Exact dimer ground states of a spin-(1, 1, ½, ½) chain with two dimers per cell

Each cell n ∈ ℤ has spins aₙ, bₙ, cₙ and dₙ of lengths 1, 1, ½ and ½ (ħ = 1), in that order. With Tₙ = aₙ + bₙ and Uₙ = cₙ + dₙ,

H = D + λV, D = Σₙ [0.5 Tₙ² + 0.5 Uₙ²], V = Σₙ [dₙ·Tₙ₊₁ + aₙ·Uₙ + aₙ₊₁·Uₙ].

Singlets on these dimers have energy 0. Bracket the range −λ₋ ≤ λ ≤ λ₊ in which no state is lower.

Bounds are rounded outwards (lower ones down, upper ones up), but values after ≈ are rounded to the nearest. Percentages come from the printed bounds.

If C is a spin, or a sum of spins, outside a dimer of total spin T, and has length at most ℓ, then −r T²/2 ≤ C·T ≤ ℓ T²/2, with r = 1 for ℓ = ½ and ℓ + 1 otherwise, the triplet being the worst case. H ≥ 0 as long as each dimer's term in D pays for its terms in λV.

For λ > 0, the terms of V, grouped by dimer, obey dₙ₋₁·Tₙ ≥ −Tₙ²/2 and (aₙ + aₙ₊₁)·Uₙ ≥ −3 Uₙ²/2, so λ₊ ≥ 1/3. H is also the sum of the translates of

0.5 T₂² + 0.275 U₁² + 0.225 U₂² + λ[d₁·T₂ + a₂·U₂ + a₂·U₁],

which on c₁…d₂ first turns negative at |λ| = 0.7750 for total spin 0, 0.5607 for 1, 0.5596 for 2 and 2.4614 for 3 (and no sooner for any other), so λ₊ ≥ 0.559.

Any state with ⟨λV⟩ < 0 wins once |λ| > ⟨D⟩/|⟨V⟩|. Trial states that gained little or nothing are left out. As a product state that repeats every two cells, couple b₁ + c₁ (spin 3/2) with a₁ to total spin ½, pointing up, so that ⟨a₁·b₁⟩ = −5/3, ⟨a₁·c₁⟩ = −5/6, ⟨bᶻ₁⟩ = 5/9, ⟨cᶻ₁⟩ = 5/18 and ⟨aᶻ₁⟩ = −1/3; couple d₁ + b₂ (spin 3/2) with a₂ to total spin ½, pointing up, so that ⟨d₁·a₂⟩ = −5/6, ⟨a₂·b₂⟩ = −5/3, ⟨dᶻ₁⟩ = 5/18, ⟨bᶻ₂⟩ = 5/9 and ⟨aᶻ₂⟩ = −1/3; couple c₂ with d₂ to a singlet, so that ⟨c₂·d₂⟩ = −3/4. Per cell this has ⟨D⟩ = 121/162 and ⟨V⟩ = −59/54, so λ₊ ≤ 121/177 ≈ 0.6836. The best state of a finite run, with singlets elsewhere, gives λ₊ ≤ 0.6034 on a₁…b₂ (total spin 1) and 0.5925 on c₁…b₃ (1). Matrix-product states of bond dimension χ give λ₊ ≤ 1.5759/2.6930 ≤ 0.5852 (χ = 4) and 1.5014/2.5888 ≤ 0.58 (χ = 8). Sharing each term among its copies in a cluster, equally or optimally, gives these lower bounds on λ₊:

best cluster tried of each length | equal shares | optimized | short of 0.58 by | time
c₁…d₂ | 0.534 | 0.559 | 3.6% | 0.04 s
b₁…d₂ | 0.534 | 0.559 | 3.6% | 0.04 s
c₁…b₃ | 0.413 | 0.562 | 3.1% | 0.2 s
c₁…c₃ | 0.413 | 0.562 | 3.1% | 0.6 s
c₁…d₃ | 0.4739 | 0.5709 | 1.6% | 4 s

So 0.5709 ≤ λ₊ ≤ 0.58. The lower bound comes from the row c₁…d₃, and the upper from the state with χ = 8, by separate certificates that are not printed.

For λ < 0, the terms of −V, grouped by dimer, obey −dₙ₋₁·Tₙ ≥ −(1/2) Tₙ²/2 and −(aₙ + aₙ₊₁)·Uₙ ≥ −2 Uₙ²/2, so λ₋ ≥ 1/2. H is also the sum of the translates of

0.5 T₂² + 0.25 U₁² + 0.25 U₂² + λ[d₁·T₂ + a₂·U₂ + a₂·U₁],

which on c₁…d₂ first turns negative at |λ| = 0.8016 for total spin 1, 0.7295 for 2, 0.9756 for 3 and 1.3333 for 4 (and no sooner for any other), so λ₋ ≥ 0.729.

As a product state that repeats every cell, couple a₁ + c₁ (spin 3/2) with b₁ to total spin ½, pointing up, so that ⟨a₁·b₁⟩ = −5/3, ⟨b₁·c₁⟩ = −5/6, ⟨aᶻ₁⟩ = 5/9, ⟨cᶻ₁⟩ = 5/18 and ⟨bᶻ₁⟩ = −1/3; point d₁ up. Per cell this has ⟨D⟩ = 11/9 and ⟨V⟩ = 107/81, so λ₋ ≤ 99/107 ≈ 0.9252. Finite runs give λ₋ ≤ 0.8625 on a₁…b₂ (total spin 1) and 0.8475 on c₁…b₃ (1). Matrix-product states give λ₋ ≤ 1.4186/1.8766 ≤ 0.756 (χ = 4) and 1.3440/1.7981 ≤ 0.7475 (χ = 8). The shares printed above for c₁…d₂ are rounded, so its optimized bound below is higher. Clusters give these lower bounds on λ₋:

best cluster tried of each length | equal shares | optimized | short of 0.7475 by | time
c₁…d₂ | 0.729 | 0.732 | 2.1% | 0.03 s
b₁…d₂ | 0.729 | 0.732 | 2.1% | 0.05 s
c₁…b₃ | 0.560 | 0.735 | 1.7% | 0.2 s
c₁…c₃ | 0.560 | 0.735 | 1.7% | 0.6 s
c₁…d₃ | 0.649 | 0.7407 | 0.91% | 3 s

So 0.7407 ≤ λ₋ ≤ 0.7475. The lower bound comes from the row c₁…d₃, and the upper from the state with χ = 8, by separate certificates that are not printed.